A ladder of bounds on the lowest ¹Σ⁺, ³Σ⁺ and ³Π levels of BBe⁷⁺ at R = 0.6 bohr

Two electrons move in the continuum around fixed nuclei: B and Be are a distance R apart, where R = 0.6. In atomic units Ĥ = h₁ + h₂ + 1/r₁₂, with h = −∇²/2 − 5/r_B − 4/r_Be. Energies omit the nuclear repulsion, 20/0.6 ≈ 33.333. The point group is C∞v, of whose rotations about the z axis only multiples of 45° are used to sort the states. In each of the sectors ¹Σ⁺ (totally symmetric), ³Σ⁺ and ³Π (transforming like x), the levels are E₀ ≤ E₁ ≤ …, with each multiplet counted once. Enclose E₀.

Bounds are rounded outwards (lower ones and ρ down, upper ones up). Percentage gaps come from the printed numbers.

The simplest bound unites the centres. With the hydrogen-like g_A = −∇²/2 − 9/r_A, h = (5/9)g_B + (4/9)g_Be, so dropping the repulsion and filling each g's shells gives at least −81 for singlets (1s²) and −50.625 for triplets (1s 2s). The states of h below −1.94 are counted by the eigenvalues above 1 of its Birman–Schwinger kernel. Expanding that in 1300 Sturmians, with a bound on the rest, shows that eigenvalue number 31 is at most 0.954, so there are only 30: 10×σ + 6×π + 3×δ + φ. Gaussian orbitals |i⟩ approximate those, and 3×σ + 2×π more allow for correlation. Bounds on their residuals prove h ≥ Σ eᵢ|i⟩⟨i| − 1.94(1 − P), where P projects on all 37. These are the main ones used below, with their radius about the centre of charge, their mean inverse distance from each kind of centre (which shows where they sit) and their e:

orbital | √⟨r²⟩ | ⟨1/r_B⟩ | ⟨1/r_Be⟩ | e
1σ | 0.393 | 4.41 | 2.37 | −19.943
2σ | 0.518 | 2.58 | 3.75 | −13.803
1π | 0.771 | 1.60 | 1.49 | −8.097
3σ | 1.07 | 1.40 | 1.12 | −6.756
4σ | 1.3 | 1.03 | 1.19 | −5.122
5σ | 1.1 | 1.26 | 1.28 | −5.053
2π | 1.2 | 1.04 | 1.05 | −4.633
3π | 1.7 | 0.80 | 0.77 | −3.884
4π | 2.5 | 0.57 | 0.58 | −2.578

¹Σ⁺ has 13·14/2 (σ⊗σ) + 8·9/2 (π⊗π) + 3·4/2 (δ⊗δ) + 1·2/2 (φ⊗φ) = 134 configurations. ³Σ⁺ has 13·12/2 (σ⊗σ) + 8·7/2 (π⊗π) + 3·2/2 (δ⊗δ) = 109 configurations. ³Π has 13·8 (σ⊗π) + 8·3 (π⊗δ) + 3·1 (δ⊗φ) = 131 configurations. Without repulsion a configuration has its bare energy, the sum of its e. A state with an electron outside P is only known to lie above −19.943 − 1.94 = −21.883, a ceiling on every bound from these orbitals. Bazley's projection restores part of the repulsion: by Cauchy–Schwarz, 1/r₁₂ is at least the operator that is (Q r₁₂ Q)⁻¹ on a set Q of configurations and 0 elsewhere, so that replacement lowers every level.

Alone in Q, a configuration is lifted by 1/⟨r₁₂⟩, which is less than its true ⟨1/r₁₂⟩, while the others stay at their bare energies. The lowest few are:

sector | configuration | bare | ⟨r₁₂⟩ | bare + 1/⟨r₁₂⟩ | ⟨1/r₁₂⟩
¹Σ⁺ | (1σ)² | −19.943 − 19.943 = −39.886 | 0.4775 | −37.79 | 2.83
¹Σ⁺ | 1σ 2σ | −19.943 − 13.803 = −33.746 | 0.5149 | −31.80 | 2.72
¹Σ⁺ | (2σ)² | −13.803 − 13.803 = −27.606 | 0.6166 | −25.98 | 2.33
¹Σ⁺ | 1σ 3σ | −19.943 − 6.756 = −26.699 | 1.030 | −25.73 | 1.33
³Σ⁺ | 1σ 2σ | −19.943 − 13.803 = −33.746 | 0.7280 | −32.37 | 1.56
³Σ⁺ | 1σ 3σ | −19.943 − 6.756 = −26.699 | 1.051 | −25.75 | 1.11
³Σ⁺ | 1σ 4σ | −19.943 − 5.122 = −25.065 | 1.332 | −24.31 | 0.897
³Σ⁺ | 1σ 5σ | −19.943 − 5.053 = −24.996 | 1.066 | −24.06 | 1.14
³Π | 1σ 1π | −19.943 − 8.097 = −28.040 | 0.8362 | −26.84 | 1.41
³Π | 1σ 2π | −19.943 − 4.633 = −24.576 | 1.193 | −23.74 | 1.00
³Π | 1σ 3π | −19.943 − 3.884 = −23.827 | 1.663 | −23.23 | 0.749
³Π | 1σ 4π | −19.943 − 2.578 = −22.521 | 2.327 | −22.09 | 0.557

With Q made of all configurations of the lowest orbitals (22 s in all), each sector's first two levels are bounded as follows:

orbitals | size of Q in ¹Σ⁺ | E₀ ≥ | E₁ ≥ | size of Q in ³Σ⁺ | E₀ ≥ | E₁ ≥ | size of Q in ³Π | E₀ ≥ | E₁ ≥
1 | 1 | −37.792 | −33.746 | 0 | −33.746 | −26.699 | 0 | −28.040 | −24.576
2 | 3 | −37.689 | −31.712 | 1 | −32.373 | −26.699 | 0 | −28.040 | −24.576
4 | 4 | −37.674 | −31.711 | 1 | −32.373 | −26.699 | 2 | −26.844 | −24.576
5 | 7 | −37.626 | −31.704 | 3 | −32.352 | −25.745 | 3 | −26.830 | −24.576
7 | 16 | −37.612 | −31.633 | 10 | −32.329 | −25.734 | 5 | −26.830 | −24.576
13 | 22 | −37.605 | −31.627 | 13 | −32.327 | −25.730 | 18 | −26.784 | −23.729
17 | 52 | −37.589 | −31.604 | 39 | −32.315 | −25.700 | 30 | −26.781 | −23.728
30 | 83 | −37.580 | −31.600 | 63 | −32.313 | −25.691 | 81 | −26.768 | −23.695
33 | 101 | −37.555 | −31.521 | 79 | −32.275 | −25.686 | 101 | −26.760 | −23.659
37 | 134 | −37.391 | −31.348 | 109 | −32.231 | −25.637 | 131 | −26.705 | −23.655

For a normalized ψ of K symmetrized correlated Gaussians, λ = ⟨Ĥ⟩ is an upper bound and r = (Ĥ − λ)ψ is the residual. If λ < ρ ≤ E₁, then (Ĥ − E₀)(Ĥ − ρ) ≥ 0, which gives Temple's E₀ ≥ λ − ‖r‖²/(ρ − λ). Even with half its kinetic energy, h is certified to stay above −33. So with T the electrons' kinetic energy and any s > 0, Ĥ + c ≥ (T + s)/2 for c = 66 + s/2. Dividing the product by Ĥ + c discounts the residual's short wavelengths, and gives the weighted bound E₀ ≥ λ − μ(ρ + c)/(ρ − λ) for a certified μ ≥ 2⟨r|(T + s)⁻¹|r⟩. Both norms are rounded up far enough to cover the rounding of λ.

¹Σ⁺ has ρ = −31.35, s = 10 and c = 71:

K | λ | ‖r‖² | μ | Temple's bound | weighted bound | seconds
4 | −36.689 | 218 | 0.915 | −77.6 | −43.485 | 0.3
8 | −37.076 | 151 | 0.282 | −63.5 | −39.029 | 0.7
16 | −37.178 | 96.7 | 0.0683 | −53.8 | −37.643 | 1.3
32 | −37.2019 | 36.2 | 0.00843 | −43.39 | −37.2591 | 2.5
64 | −37.20477 | 15.3 | 0.000795 | −39.82 | −37.21016 | 5.7
128 | −37.205031 | 5.77 | 5.07×10⁻⁵ | −38.191 | −37.205375 | 13
256 | −37.2050462 | 2.54 | 5.47×10⁻⁶ | −37.639 | −37.2050833 | 39

In the last row ρ − λ = 5.8550462, so the weighted bound subtracts 5.47×10⁻⁶·39.65/5.8550462 ≤ 0.0000371.

³Σ⁺ has ρ = −25.637, s = 20 and c = 76:

K | λ | ‖r‖² | μ | Temple's bound | weighted bound | seconds
4 | −31.737 | 224 | 0.758 | −68.5 | −37.996 | 0.2
8 | −32.048 | 152 | 0.252 | −55.8 | −34.028 | 0.4
16 | −32.171 | 106 | 0.0645 | −48.4 | −32.669 | 0.8
32 | −32.1964 | 37.2 | 0.00843 | −37.87 | −32.2612 | 1.5
64 | −32.19974 | 15.3 | 0.000713 | −34.54 | −32.20522 | 4.1
128 | −32.200001 | 6.01 | 5.42×10⁻⁵ | −33.116 | −32.200417 | 11
256 | −32.2000183 | 2.67 | 7.84×10⁻⁶ | −32.607 | −32.2000785 | 37

In the last row ρ − λ = 6.5630183, so the weighted bound subtracts 7.84×10⁻⁶·50.363/6.5630183 ≤ 0.0000602.

³Π has ρ = −23.655, s = 20 and c = 76 (its Gaussians also reach ³Φ, which Bazley's bound puts above −21.932):

K | λ | ‖r‖² | μ | Temple's bound | weighted bound | seconds
4 | −26.321 | 132 | 0.521 | −75.9 | −36.551 | 0.3
8 | −26.576 | 78.9 | 0.136 | −53.6 | −29.014 | 0.6
16 | −26.651 | 48.6 | 0.0348 | −42.9 | −27.260 | 1.4
32 | −26.6673 | 24.1 | 0.00517 | −34.67 | −26.7572 | 3.1
64 | −26.6692 | 9.29 | 0.000893 | −29.76 | −26.6848 | 6.7
128 | −26.66960 | 4.24 | 0.000156 | −28.08 | −26.67231 | 18
256 | −26.669656 | 3.31 | 4.37×10⁻⁵ | −27.77 | −26.670415 | 59

In the last row ρ − λ = 3.014656, so the weighted bound subtracts 4.37×10⁻⁵·52.345/3.014656 ≤ 0.000759.

Here are the lower bounds together. In brackets is each one's gap to the best upper bound, relative to the ionization energy (the ion's ground energy, from a separate trial function, less this level's upper bound: −19.940 + 37.205 = 17.265 for ¹Σ⁺, −19.940 + 32.200 = 12.260 for ³Σ⁺, −19.940 + 26.669 = 6.729 for ³Π).

method | ¹Σ⁺ | ³Σ⁺ | ³Π
united centres | −81 (254%) | −50.625 (150%) | −50.625 (356%)
bare | −39.886 (16%) | −33.746 (13%) | −28.040 (20%)
Bazley, one configuration | −37.792 (3.4%) | −32.373 (1.4%) | −26.845 (2.6%)
Bazley, 37 orbitals | −37.391 (1.1%) | −32.231 (0.25%) | −26.705 (0.53%)
Temple | −37.639 (2.5%) | −32.607 (3.3%) | −27.77 (16%)
weighted | −37.2050833 (0.00021%) | −32.2000785 (0.00049%) | −26.670415 (0.011%)
E₀ ∈ | [−37.2050833, −37.2050462] | [−32.2000785, −32.2000183] | [−26.670415, −26.669656]

³Σ⁺ − ¹Σ⁺ is in [5.0049677, 5.0050650], and the first row whose bound on ³Σ⁺ proves that order is "bare". ³Π − ¹Σ⁺ is in [10.5346312, 10.5354273], and the first row whose bound on ³Π proves that order is "bare". Adding at least 33.333 for the centres puts ¹Σ⁺ above −3.873, at least 18.099 above separated ground-state B³⁺ + Be⁴⁺ (at most −(5 − 5/16)² ≤ −21.972, by a screened 1s² trial function). Adding at least 33.333 for the centres puts ³Σ⁺ above 1.132, at least 21.632 above separated ground-state B⁴⁺ + Be³⁺ (−25/2 − 8 = −20.5). The lowest triplet is ³Σ⁺, as the same methods give ³Π ≥ −26.670415, ³Δ ≥ −23.342, ³Φ ≥ −21.932 and at least −21.883 in every other sector. The last trial functions have these means, which are not bounds (Σ runs over the electrons, and equivalent centres are averaged):

state | kinetic energy | r₁₂ | 1/r₁₂ | Σ1/r_B | Σ1/r_Be
¹Σ⁺ | 21.192 | 0.523 | 2.529 | 8.210 | 4.969
³Σ⁺ | 25.054 | 0.746 | 1.520 | 6.915 | 6.050
³Π | 16.545 | 0.887 | 1.325 | 5.864 | 3.805